The C10–C11 π bond order in acenaphthylene from energy bounds alone

Acenaphthylene, C₁₂H₈, has the SMILES C1=Cc2cccc3cccc1c23, whose order numbers its heavy atoms. It is held planar, with these (y, z) in Å and their images under y → −y: C1 (−0.68, −2.38), C3 (1.16, −0.99), C4 (2.39, −0.36), C5 (2.43, 1.07), C6 (1.28, 1.84), C7 (0, 1.22), C12 (0, −0.18). Hydrogens lie on the outer bisectors, with C–H = 1.09 Å. Ĥ is the Coulomb Hamiltonian of 8 of its 12 valence π electrons (72 electrons in all are frozen) in 8 orbitals: π₃² π₄² π₅² π₆² of Hartree–Fock (RHF) in 6-31G, and the lowest 4 of the 6 virtual π combinations closest to the STO-3G space. Its rounded integrals define a finite-basis problem, not the continuum one. Energies are in mEh, with totals counted from E(RHF) = −458.908 Eh. The Fock levels are π₃ −443 (18% each on C1 and C2), π₄ −319 (22% on C7), π₅ −299 (17% each on C11 and C3), π₆ −298 (24% each on C1 and C2), π₇ 118 (14% each on C6 and C8), π₈ 215, π₉ 297 (20% each on C1 and C2) and π₁₀ 302 (16% each on C6 and C8). Percentages are uncertified weights of orbitals on atoms and, below, of vectors in excitations i → a of the RHF determinant (only the largest are listed).

ψ is the lowest of 900 ¹A₁ states (in C₂v), and A is the C10–C11 π bond order, ½(u†v + v†u) summed over spin, for their atomic p_x orbitals u and v, averaged over its C₂v images. Operators are projected on these states. Atomic orbitals are the valence STO-3G functions, projected on all valence π orbitals, inactive ones included, and Löwdin-orthogonalized. Enclose ⟨A⟩ in ψ from the concavity of the lowest energy of Ĥ + λA, using a sharp floor under the second level and these trial states, found anew at each λ in fixed orbitals: configuration interaction truncated by excitation rank. Bounds are rounded outwards. Widths are taken from the printed bounds; other table entries, intermediate steps and diagnostics use unrounded values.

As exceptions, the worked example's bounds on ⟨A⟩, its δ, each λ* and ratios quoted in the text come from the printed numbers. The Ritz bound U is rounded up, and Temple's L down.

Shell by shell, RHF gives 0.41505 (frozen electrons) + 2×0.00479 (π₃) + 2×0.01743 (π₄) + 2×0.09522 (π₅) + 2×0.03907 (π₆) ≈ 0.7281. A's spectrum lies between A₋ = −0.15 and A₊ = 0.98. With ψ as a trial state, the lowest ¹A₁ level of Ĥ + λ(A − 0.73) obeys E₀(λ) ≤ E₀(0) + λ(⟨A⟩ − 0.73). So ⟨A⟩ is enclosed by a Ritz bound U ≥ E₀(0) and Temple's L = E − σ²/(β − E) ≤ E₀(±λ), where E and σ are a trial state's mean energy and spread. β is the second level (at λ = 0, 77% π₅ → π₇) rounded down, and is proved by an untimed Cholesky factorization after lifting the lowest state. λ is in mEh.

CISDT (289 functions) has U = −59.0. At λ = 200, L = −66.96 − 69.230²/(150 + 66.96) ≈ −89.1, so ⟨A⟩ ≥ 0.73 + (−89.1 + 59.0)/200 ≈ 0.57. At λ = −500, L = −69.51 − 58.908²/(274 + 69.51) ≈ −79.7, so ⟨A⟩ ≤ 0.73 + (−59.0 + 79.7)/500 ≈ 0.78.
λ | E | σ | β | L | ⟨A⟩
−2000 | −249.0 | 75.8 | 64 | −267.4 | ≤ 0.84
−1000 | −111.1 | 58.6 | 228 | −121.3 | ≤ 0.80
−500 | −69.5 | 58.9 | 274 | −79.7 | ≤ 0.78
−200 | −58.6 | 61.9 | 247 | −71.2 | ≤ 0.80
−100 | −58.0 | 63.4 | 227 | −72.1 | ≤ 0.87
0 | −59.0 | 65.0 | 204 | −75.2 | –
50 | −60.3 | 66.0 | 191 | −77.6 | ≥ 0.35
100 | −62.0 | 67.0 | 178 | −80.7 | ≥ 0.51
200 | −67.0 | 69.2 | 150 | −89.1 | ≥ 0.57
500 | −95.9 | 78.3 | 43 | −140.1 | ≥ 0.56
1000 | −204.8 | 109 | −197 | −1713.0 | ≥ −0.93

Summed over excited states, the uncertified curvature −E₀″(0) is χ = 2×0.0899²/324 (68% π₆ → π₈) + 2×0.0558²/385 (25% π₅² → π₇²) + 2×0.0929²/397 (26% π₅ → π₉) + 2×0.0875²/413 (35% π₄ → π₁₀) + … ≈ 0.000192. If the uncertainty δ = U − L(0) = 16.2 and χ stayed constant, ±λ would give a width of 2δ/λ + χλ, which is least, 0.16, at λ* = √(32.4/0.000192) ≈ 410. Of the actual 0.21, rounding aside, about 56% comes from the errors of L, 33% from curvature and the rest from the error of U. Upper bounds E cannot replace L: doing so at λ = ±20 would claim [0.70826, 0.71200], and miss the true 0.70737.

For each trial space, trying round λ in a range set by λ*, the excitation gap and A's spread, and with the width in units of 0.0207, the distance from RHF's 0.7281 to the uncertified true 0.7074:
trial | dimension | ms each | δ | λ* | best λ tried | lower | upper | width
RHF | 1 | <0.1 | 220 | 1500 | 200, −1000 | A₋ | A₊ | 55
CISD | 81 | 0.4 | 19 | 440 | 200, −500 | 0.55 | 0.79 | 12
CISDT | 289 | 2 | 16 | 410 | 200, −500 | 0.57 | 0.78 | 10
CISDTQ | 611 | 13 | 0.60 | 79 | ±100 | 0.690 | 0.722 | 1.5
CISDTQ5 | 819 | 34 | 0.42 | 66 | ±50 | 0.693 | 0.720 | 1.3
CISDTQ56 | 891 | 49 | 0.0039 | 6.4 | ±5 | 0.7060 | 0.7087 | 0.13

From CISDT to CISDTQ56, δ shrinks 4100-fold and the width 78-fold. The RHF value, 0.72807, is first excluded by CISDTQ, and CISDTQ56 proves that correlation in this space lowers ⟨A⟩ by 0.0193 to 0.0221. Of the uncertified shift, −0.0207, changes of occupation (chiefly π₄ −0.045, π₅ −0.060, π₆ −0.049, π₇ +0.073 and π₈ +0.042) supply −0.0183. The other −0.0024 is off-diagonal, A_pq times the density matrix, with its largest terms from π₄–π₁₀ (2×0.0780×(−0.00879) ≈ −0.0014), π₅–π₉ (2×0.0510×(−0.0122) ≈ −0.0012) and π₆–π₈ (2×0.0432×0.0118 ≈ 0.0010).